Spectral gap of a quantum graph with 14 vertices and 16 wires

The wires are AK, BD, BE, CF, CG, EG, EM, FH, FI, GN, IK, IL, JK of length 1; AB, AC, IJ of length 2. The Hamiltonian is −d²/dx², with ψ continuous and outgoing slopes that add up to zero at each vertex, so λ₁ = 0. Bound the gap λ₂. Then enclose the next levels.

Bounds are rounded outwards (lower ones down, upper ones up). Percentages and ratios come from the printed bounds.

Cutting BD, EM, FH, GN or IL disconnects the graph, so rearrangement compares it only with an interval of the same length 19 (Nicaise): λ₂ ≥ π²/361 ≥ 0.0273.

From above, take ψ linear on each wire, with A = −1, B = 10, C = 1, D = 11, E = 11, F = −5, G = 7, H = −6, I = −9, J = −10, K = −7, L = −10, M = 12, N = 8.

wire | ℓ | ∫ψ′² | ∫ψ | ∫ψ²
AB | 2 | 121/2 | 9 | 182/3
AC | 2 | 2 | 0 | 2/3
AK | 1 | 36 | −4 | 19
BD | 1 | 1 | 21/2 | 331/3
BE | 1 | 1 | 21/2 | 331/3
CF | 1 | 36 | −2 | 7
CG | 1 | 36 | 4 | 19
EG | 1 | 16 | 9 | 247/3
EM | 1 | 1 | 23/2 | 397/3
FH | 1 | 1 | −11/2 | 91/3
FI | 1 | 16 | −7 | 151/3
GN | 1 | 1 | 15/2 | 169/3
IJ | 2 | 1/2 | −19 | 542/3
IK | 1 | 4 | −8 | 193/3
IL | 1 | 1 | −19/2 | 271/3
JK | 1 | 9 | −17/2 | 73
all | 19 | 222 | −3/2 | 1087

With its mean removed, λ₂ ≤ 222/(1087 − (−3/2)²/19) = 16872/82603 ≤ 0.2043.

On all such functions, ∫ψ′² − 0.18∫ψ² has the diagonal (1.7, 2.26, 2.26, 0.94, 2.82, 2.82, 2.82, 0.94, 3.2, 1.32, 2.82, 0.94, 0.94, 0.94) and the off-diagonals −1.03 for ℓ = 1 and −0.56 for ℓ = 2. Of its pivots 1.70, 2.08, 2.06, 0.425, 1.68, 2.29, 1.39, 0.427, 2.07, 1.17, −1.25, 1.29, 0.264, 0.248, one is negative, so these functions' gap exceeds 0.18. The rest of a general ψ vanishes at the vertices, adds its energy without a cross term, and costs at least π²/4. By Cauchy–Schwarz, 1/λ₂ ≤ 1/0.18 + 4/π², so λ₂ ≥ 0.1677. Dividing the wires into equal elements, the same two arguments give:

length | nodes | lower | upper | width/upper | time
1 | 17 | 0.1968 | 0.2009 | 2.0% | 2 ms
1/2 | 36 | 0.19738 | 0.19839 | 0.51% | 2 ms
1/4 | 74 | 0.19752 | 0.19778 | 0.13% | 5 ms
1/8 | 150 | 0.197556 | 0.197618 | 0.031% | 20 ms

On a wire of length ℓ, a solution of energy k² is fixed by its end values, which allows an exact count. The number of levels below k² is Σ⌊kℓ/π⌋ plus the number of negative Gaussian pivots of the vertex matrix with diagonal Σ cot kℓ and off-diagonals −1/sin kℓ.

Here every kℓ is below π, so only the pivots count.

k | pivots, A to N | count
0.44448 | 3.72, 4.57, 4.52, 0.904, 3.52, 5.07, 2.78, 0.881, 4.21, 2.52, −5.50, 2.34, 0.413, 0.00018 | 1
0.44449 | 3.72, 4.57, 4.52, 0.904, 3.52, 5.07, 2.78, 0.881, 4.21, 2.52, −5.50, 2.33, 0.412, −0.00017 | 2

The count alone gives 0.1975624 ≤ λ₂ ≤ 0.1975714, and its lower bound is 7.2 times the first one.

The same count encloses the next levels, here beside Friedlander's lower bound (nπ/38)² and the levels ((n − 1)π/19)² of an interval, which are no bound in general.

n | Friedlander | interval | lower | upper
3 | 0.0615 | 0.109 | 0.4893 | 0.4894
4 | 0.109 | 0.246 | 0.7262 | 0.7263
5 | 0.170 | 0.437 | 0.8506 | 0.8507
6 | 0.246 | 0.683 | 1.350 | 1.352
7 | 0.334 | 0.984 | 1.491 | 1.493
8 | 0.437 | 1.34 | 1.869 | 1.870
9 | 0.553 | 1.75 | 2.467 | 2.468
10 | 0.683 | 2.21 | 3.135 | 3.137
11 | 0.827 | 2.73 | 3.683 | 3.684
12 | 0.984 | 3.31 | 4.103 | 4.105